Closed-form bounds for a C₂₂H₁₆ hydrocarbon with four hexagons in the Hubbard model

The molecule is C₂₂H₁₆, with the SMILES C=CC(=C)c1cccc2cc3ccc4ccccc4c3cc12. Its 22 carbons, numbered in that order, have one π orbital each, and the 25 bonds are 1–2–3–4, 5–6–…–22, 3–5, 5–22, 9–22, 11–20 and 14–19. The Hamiltonian is H = −t Σ hᵢⱼ + U Σ nᵢ↑nᵢ↓, where hᵢⱼ = Σσ (c†ᵢσ cⱼσ + h.c.) hops along a bond. Here t = 1 and U = 2.4, so energies are in units of t.

We bracket E₀, the lowest energy of this finite lattice model with 22 π electrons, from the bond graph and its spectrum. Working figures are rounded, while bounds come from interval arithmetic.

Bounds are rounded outwards (lower ones down, upper ones up), and working figures to the nearest. Gaps and percentages come from the printed bounds, and a percentage after “at least” is rounded down.

The graph is bipartite, with the 11 atoms 1, 3, 6, 8, 10, 12, 14, 16, 18, 20 and 22 on one sublattice and 11 on the other, so by Lieb's theorem the ground state has spin 0. Its adjacency matrix A has no zero eigenvalues, and the eigenvalues are ±x, where y = x² solves y¹¹ − 25y¹⁰ + 264y⁹ − … − 49 = 0. So x = 2.5089, 2.2607, 1.9012, 1.6546, 1.4765, 1.2765, 1.1610, 1, 0.7459, 0.6116 and 0.3930. Dropping the repulsion gives E₀ ≥ −2Σx ≥ −29.980.

Langer and Mattis's bound splits H − 13.2 by spin, into two copies of Tσ + 0.6Σsᵢ(nᵢσ − ½), where Tσ is one spin's hopping and sᵢ = 2nᵢ,−σ − 1 = ±1 is conserved. With s the diagonal matrix of those signs, each is at least −½tr√(A² + 0.36 − 0.6(As + sA)). Changing sign on one sublattice reverses only the last term, so by concavity it can be dropped:
E₀ ≥ 13.2 − tr√(A² + 0.36) ≈ 13.2 − 2(2.5796 + 2.3390 + 1.9936 + 1.7600 + 1.5938 + 1.4105 + 1.3069 + 1.1662 + 0.9573 + 0.8568 + 0.7173) = −20.1620, and the certified bound is E₀ ≥ −20.162.

Counting closed walks avoids the eigenvalues. From tr A² = 50, Jensen's inequality gives E₀ ≥ 13.2 − 22√(25/11 + 0.36) ≥ −22.497. The graph has 25 bonds, 36 two-bond paths, 52 three-bond paths, eight three-armed stars and four 6-cycles, so tr A⁴ = 2×25 + 4×36 = 194 and tr A⁶ = 2×25 + 12×36 + 6×52 + 12×8 + 12×4 = 938. The Gauss rule with these moments of y = x² has nodes at the roots of 221y² − 1367y + 1158, 1.0130 and 5.1725, with weights 15.3372 and 6.6628. It can only overestimate √(y + 0.36), whose fourth derivative is negative, so E₀ ≥ −20.444, which recovers 88% of the 2.335 that Jensen lost.

For upper bounds, let the two spins fill the negative levels of −A with opposite staggered potentials ±Δ. At Δ = 0.4, with ω = √(x² + Δ²), each eigenvalue ±x contributes −x²/ω to the hopping energy and Δ/ω to the total staggered moment.

x | eigenvalues | ω | x²/ω | Δ/ω
2.5089 | 2 | 2.541 | 2.477 | 0.157
2.2607 | 2 | 2.296 | 2.226 | 0.174
1.9012 | 2 | 1.943 | 1.860 | 0.206
1.6546 | 2 | 1.702 | 1.609 | 0.235
1.4765 | 2 | 1.530 | 1.425 | 0.261
1.2765 | 2 | 1.338 | 1.218 | 0.299
1.1610 | 2 | 1.228 | 1.098 | 0.326
1.0000 | 2 | 1.077 | 0.929 | 0.371
0.7459 | 2 | 0.846 | 0.658 | 0.473
0.6116 | 2 | 0.731 | 0.512 | 0.547
0.3930 | 2 | 0.561 | 0.275 | 0.713

The hopping energy is −28.574, and the moment per atom is m = 0.3420. Each atom's double occupancy is (1 − mᵢ²)/4, and uneven moments only lower the total, so this spin-density wave's repulsion is at most 13.2(1 − m²) ≈ 11.656, and E₀ ≤ −16.918. A self-consistent unrestricted determinant reaches −17.014, with |n↑ − n↓| = 0.70 (4), 0.64 (1), 0.47 (2), 0.44 (10), 0.41 (8, 21), 0.39 (3, 6), 0.38 (12, 13), 0.35 (7), 0.34 (5), 0.33 (15), 0.32 (18), 0.30 (16, 17), 0.27 (20, 22), 0.26 (9, 11), 0.25 (19) and 0.23 (14) on the atoms in brackets.

The free determinant Φ can also be mixed with Σ(nᵢ↑ − ½)(nᵢ↓ − ½)Φ. Φ's bond orders pᵢⱼ = (sign A)ᵢⱼ run from 0.390 on 3–5 to 0.908 on 1–2. Before rounding, they have Σp⁴ = 4.2420 over all pairs and Σp³ = 6.0966 over bonds. By Wick's theorem the new state has norm² v = (22 + 2×4.2420)/16 = 1.9053, and lies (29.9798 + 2×6.0966)/(4v) = 5.5336 above Φ. This two-state mixture has about −16.7798 + 2.7668 − √(2.7668² + 5.76v), and gives E₀ ≤ −18.329.

With the two-state mixture, −20.162 ≤ E₀ ≤ −18.329, a gap of 10% of that state's binding energy from separate atoms. A matrix-product state of bond dimension 200 reaches −18.985, so at least 35% of that gap is on the upper side. Redoing the closed-form constructions at other U, with Δ retuned (to 0, the free determinant, for U ≤ 2), gives:

U | E₀ ≥ | ≤ spin-density wave | ≤ two-state mixture | gap to the best of these
0.5 | −27.398 | −27.229 | −27.314 | 0.31%
1 | −25.134 | −24.479 | −24.805 | 1.3%
2 | −21.408 | −18.979 | −20.121 | 6.4%
4 | −16.200 | −11.446 | −11.388 | 42%
8 | −10.508 | −6.100 | 5.404 | 72%
16 | −5.919 | −3.105 | 38.530 | 91%